Hydrogen in a hard sphere with a cubic field

In atomic units and without spin, H = ½p² − 1/r − 0.0008(x⁴ + y⁴ + z⁴ − 3x²y² − 3y²z² − 3z²x²) in the continuum ball r < 6, with ψ = 0 at its wall. Enclose E, the lowest level with L_z ≡ 0 mod 4, even parity in y and even parity in z. Levels are counted within that sector.

Bounds are rounded outwards (lower ones and floors down, upper ones up). Gaps come from the printed numbers.

Split off U = −0.0008(x⁴ + y⁴ + z⁴ − 3x²y² − 3y²z² − 3z²x²), which is at least −1.0368 in the ball. The rest separates, and local energies bound its first levels:
level | orbital (m) | at least | with U = −1.0368
1 | 1s | −0.4993 | −1.5361
2 | 2s | 0.0127 | −1.0241
3 | 3d (0) | 0.1803 | −0.8565
4 | 3s | 0.6317 | −0.4051
5 | 5g (0) | 0.6875 | −0.3493
6 | 5g (4) | 0.6875 | −0.3493
7 | 4d (0) | 0.8020 | −0.2348
8 | 7i (0) | 1.3092 | 0.2724

Try f = (6 − r)Y(0, 0), where Y(ℓ, m) are normalized spherical harmonics with Condon–Shortley signs, taken real and going as cos mφ.
  (x⁴ + y⁴ + z⁴ − 3x²y² − 3y²z² − 3z²x²)Y(0, 0) = r⁴[(√35/21)Y(4, 4) + (1/3)Y(4, 0)], and ⟨r⁴⟩ = 1080/7.
With ⟨½p²⟩ = 5/36 and ⟨1/r⟩ = 5/12, E ≤ 5/36 − 5/12 ≤ −0.2777, and the variance is 0.09204. Temple's bound E ≥ ⟨H⟩ − variance/(ρ − ⟨H⟩) needs a floor ρ under level 2 but above ⟨H⟩, and −1.0241 is too low.

To raise it, replace U by sU − 1.0368(1 − s), so that every level rises with s. A floor ρ for one level then stays valid at larger s. There, each negative root of (H − ρ)v = μ(H − ρ)²v in a basis gives a floor ρ + 1/μ for one of the levels below (Lehmann). With 100 polynomials, and each s chosen beforehand from their Ritz values:
s | floor used | new floors, from level 1 | seconds, given the matrices
0.5 | 0.2724 for level 8 | −1.0178, −0.5097, −0.3716, 0.0699, 0.1524, 0.1690, 0.2597 | 0.004
0.55 | 0.2597 for level 7 | −0.9660, −0.4588, −0.3237, 0.1147, 0.2011, 0.2229 | 0.003
0.6 | 0.2011 for level 5 | −0.9142, −0.4079, −0.2759, 0.1592 | 0.003
1 | 0.1592 for level 4 | −0.4997, −0.0051, 0.1014 | 0.003
With ρ = −0.0051 as the floor for level 2, the single function f gives about −0.27778 − 0.09204/0.2727, so E ≥ −0.62. Three orthogonal functions, each normalized, do better:
function | row of H | row of H² | coefficient
(6 − r)Y(0, 0) | −0.2778, −0.0546, −0.0646 | 0.1692, −0.0413, −0.0489 | 15
r⁴(6 − r)Y(4, 4) | −0.0546, 0.8118, −0.0464 | −0.0413, 1.3870, −0.0773 | 1
r⁴(6 − r)Y(4, 0) | −0.0646, −0.0464, 0.7961 | −0.0489, −0.0773, 1.3609 | 1
That mixture has ⟨H⟩ ≈ −64.5659/227 ≈ −0.2844, ⟨H²⟩ ≈ 37.9573/227 ≈ 0.1672 and variance 0.0863, so −0.60 ≤ E ≤ −0.28.

Lehmann's lower bound is Temple's for the best mixture. Here it and Ritz's upper bound use polynomials in r, x, y and z that vanish at the wall, and Δ ≈ 0.495 is the distance to level 2.
degree | functions | Lehmann from −0.0051 | Ritz | gap/Δ | seconds, given the matrices
1 | 1 | −0.62 | −0.27 | 0.71 | 0.002
2 | 2 | −0.61 | −0.39 | 0.44 | 0.002
3 | 4 | −0.61 | −0.47 | 0.28 | 0.002
4 | 6 | −0.559 | −0.494 | 0.13 | 0.002
5 | 10 | −0.5071 | −0.4991 | 0.016 | 0.002
7 | 20 | −0.499670 | −0.499625 | 9.1e-5 | 0.003
9 | 35 | −0.49962918 | −0.49962847 | 1.4e-6 | 0.003
11 | 56 | −0.499628896 | −0.499628842 | 1.1e-7 | 0.004
The first floor, −1.0241, is below E itself.

The best function has ⟨x⁴ + y⁴ + z⁴ − 3x²y² − 3y²z² − 3z²x²⟩ ≈ 0.943 (f has 0), and its largest weights are 0.99966 on Y(0, 0), 1.9e-4 on Y(4, 0), 1.4e-4 on Y(4, 4), 9.4e-7 on Y(6, 4) and 3.3e-7 on Y(8, 0) (uncertified).

Scaling the applied field:
factor | steps in s | level 2's floor before | after | lower | upper
0.1 | 1 | −0.0910 | 0.0125 | −0.499281 | −0.499280
0.3 | 1 | −0.2984 | 0.0113 | −0.499307 | −0.499306
0.7 | 4 | −0.7131 | 0.0045 | −0.499444 | −0.499442
1 | 4 | −1.0241 | −0.0051 | −0.499629 | −0.499628
1.3 | 6 | −1.3352 | −0.0834 | −0.499902 | −0.499901